Bosons with three-body repulsion on the two-leg ladder at fixed chemical potential: moment bootstrap

Each site of the infinite two-leg ladder holds any number of bosons, n = b†b. A site has 2 leg bonds and 1 rung bond.
H = −Σ_leg (b_i†b_j + h.c.) − Σ_rung (b_i†b_j + h.c.) + 2 Σ n_i(n_i − 1) + (2/3) Σ n_i(n_i − 1)(n_i − 2) − ½ Σ n_i.
Bound e, the lowest energy per site over all particle numbers.

Bounds and proved ranges are rounded outwards (lower ends down, upper ends up). Gaps come from the rounded bounds.

For a first lower bound, dropping (b_i − b_j)†(b_i − b_j) ≥ 0 from every bond leaves 2n(n − 1) + (2/3)n(n − 1)(n − 2) − (7/2)n on each site. For n = 0, 1, 2, … this convex function starts 0, −7/2, −3, 11/2, so e ≥ −7/2.

Trial states give the upper bounds −2.034 from a mean-field product with ⟨n⟩ = 1.05 and |⟨b⟩| = 0.94; −2.102 from a product of clusters of 4 sites; −2.127, −2.162, −2.169 and −2.170 from matrix-product states of bond dimension 2, 4, 8 and 12.

The bootstrap works with the moments of a large periodic lattice's ground state, which stays a ground state when averaged over the space group, complex conjugation and the global phase. Let 1 be a neighbour of site 0 across a leg bond and 2 be a neighbour across a rung bond, and average over the choices. Then
e = −½⟨n⟩ + 2⟨b†²b²⟩ + (2/3)⟨b†³b³⟩ − 2⟨b₀†b₁⟩ − ⟨b₀†b₂⟩.
Minimizing this under constraints that the ground state obeys gives a lower bound. For any operators O, the matrix ⟨O†O′⟩ is positive (positivity), and ⟨[H, O]⟩ = 0 (stationarity). As no O can lower the energy, the matrix G(O, O′) = ½⟨O†[H, O′] + O′†[H, O]⟩ is positive too (stability). For example,
G(b, b) = ½⟨n⟩ − 4⟨b†²b²⟩ − 2⟨b†³b³⟩ + 2⟨b₀†b₁⟩ + ⟨b₀†b₂⟩
G(b†, b†) = −1/2 + (15/2)⟨n⟩ + 10⟨b†²b²⟩ + 2⟨b†³b³⟩ − 2⟨b₀†b₁⟩ − ⟨b₀†b₂⟩
G(n, n) = 2⟨b₀†b₁⟩ + ⟨b₀†b₂⟩
G(b², b²) = −3⟨b†²b²⟩ − 12⟨b†³b³⟩ − 4⟨b†⁴b⁴⟩ + 4⟨b₀†²b₀b₁⟩ + 2⟨b₀†²b₀b₂⟩
G(b†b², b†b²) = −(7/2)⟨b†²b²⟩ − (39/2)⟨b†³b³⟩ − 14⟨b†⁴b⁴⟩ − 2⟨b†⁵b⁵⟩ + 4⟨b₀†²b₀b₁⟩ + 2⟨b₀†²b₀b₂⟩ + 2⟨b₀†³b₀²b₁⟩ + ⟨b₀†³b₀²b₂⟩
G(b†², b†²) = 6 + 84⟨n⟩ + 123⟨b†²b²⟩ + 44⟨b†³b³⟩ + 4⟨b†⁴b⁴⟩ − 8⟨b₀†b₁⟩ − 4⟨b₀†b₂⟩ − 4⟨b₀†²b₀b₁⟩ − 2⟨b₀†²b₀b₂⟩
G(b, b†b²) = −(7/2)⟨b†²b²⟩ − 8⟨b†³b³⟩ − 2⟨b†⁴b⁴⟩ + 2⟨b₀†²b₀b₁⟩ + ⟨b₀†²b₀b₂⟩

The first rung is positivity for the operators 1, b₀², b₀³, and b, b† and n on site 0 and its 3 neighbours. Later rungs add stationarity and stability, which grow with the moments in use, and these groups of operators with their adjoints (not counting any that the first rung has):
hops (6 operators): b_i†b_j, n_j on bonds at site 0
far (48 operators): b within seven steps
two-step (14 operators): b_i†b_k for two-step paths that contain site 0
cubics (32 operators): b_i, n_i b_i, n_i b_j, b_i†b_j² on the hops' bonds
pairs (13 operators): b_i², b_i b_j there
quartics (19 operators): b_i†²b_i², b_i†²b_i b_j, n_i n_j there
integers: ⟨O†(n₀ − m)(n₀ − m − 1)O′⟩ is positive, for m = 0…3 and O of degree 2 or less
Each dual certificate is checked in interval arithmetic. Its residual is controlled by a priori bounds ⟨b†ᵏbᵏ⟩ ≤ 1.9, 1.7, 1.9, 2.3, … for k = 1, 2, …, which follow from G(bᵏ, bᵏ) ≥ 0.

Each row keeps the earlier constraints. Where there was a choice, the first column shows the gap that each candidate would leave, and the best was taken. Gaps to −2.170 are relative to the size of the best trial state's hopping energy, which is 2.76.
gap if added | added | moments | largest matrix | e ≥ | gap | seconds (other candidates excluded)
– | first rung | 11 | 5 | −3.782 | 58% | 0.03
– | stationarity and stability | 21 | 5 | −3.782 | 58% | 0.03
hops 19%, far 58%, two-step 33%, cubics 9.9%, pairs 58%, quartics 50%, integers 48% | cubics | 77 | 20 | −2.444 | 9.9% | 0.06
hops 7.8%, far 8.2%, two-step 7.0%, pairs 9.9%, quartics 8.4%, integers 9.9% | two-step | 100 | 20 | −2.362 | 7.0% | 0.07
hops 5.8%, far 5.5%, pairs 6.4%, quartics 6.1%, integers 6.6% | far | 239 | 44 | −2.321 | 5.5% | 0.2
hops 4.0%, pairs 5.2%, quartics 4.7%, integers 5.4% | hops | 262 | 44 | −2.281 | 4.0% | 0.3
pairs 4.0%, quartics 3.4%, integers 3.6% | quartics | 458 | 44 | −2.264 | 3.4% | 0.4
pairs 3.4%, integers 3.0% | integers | 466 | 44 | −2.252 | 3.0% | 0.6
– | pairs | 472 | 44 | −2.251 | 2.9% | 0.7
The last rung has 25 stationarity equations. Its gap is 4.5% without cubics, 4.4% without two-step, 4.3% without far, 4.2% without hops, 3.6% without stability, 3.6% without quartics, 3.4% without integers, 3.0% without pairs and still 2.9% without stationarity.

Some optimal moments of the first and last rungs follow. They are uncertified, and quantities at an optimum use their unrounded values. Extremizing a moment on the last rung, with the energy held below the best trial state's, proves a range for it. A dash marks a first-rung moment that isn't in e.
moment | first rung | last rung | proved range
⟨n⟩ | 1.37 | 1.09 | 0.90 to 1.24
⟨b†²b²⟩ | 0.52 | 0.53 | 0.31 to 0.75
⟨b₀†b₁⟩ | 1.37 | 0.94 | 0.77 to 1.06
⟨b₀†b₂⟩ | 1.37 | 0.95 | 0.76 to 1.08
⟨n₀n₁⟩ | – | 1.09 | 0.71 to 1.44
⟨b†³b³⟩ | 0.00 | 0.08 | 0.01 to 0.22
The bounds leave open whether the density is exactly 1. In all, −2.251 ≤ e ≤ −2.170. Fitted to the last rung's moments, the operator A ≈ b₀ + 0.39n₀b₀ − 0.5 Σ_leg b_j − 0.46 Σ_rung b_j + 0.12n₀ Σ_leg b_j + 0.15n₀ Σ_rung b_j − 0.11 Σ_leg n_j b_j − 0.039 Σ_rung n_j b_j has ⟨A†A⟩ = 0.0044 before rounding, against 1.1 for its first term alone, so its square is a nearly tight constraint.

With stationarity, stability, cubics, two-step and far added, at other chemical potentials:
coefficient of Σ n | e ≥ | trial state's e | ⟨n⟩
3/2 | −0.560 | −0.488 | 0.40 to 0.80
1/2 | −1.32 | −1.20 | 0.64 to 1.10
−3/2 | −3.54 | −3.34 | 1.04 to 1.56
−5/2 | −4.95 | −4.71 | 1.20 to 1.74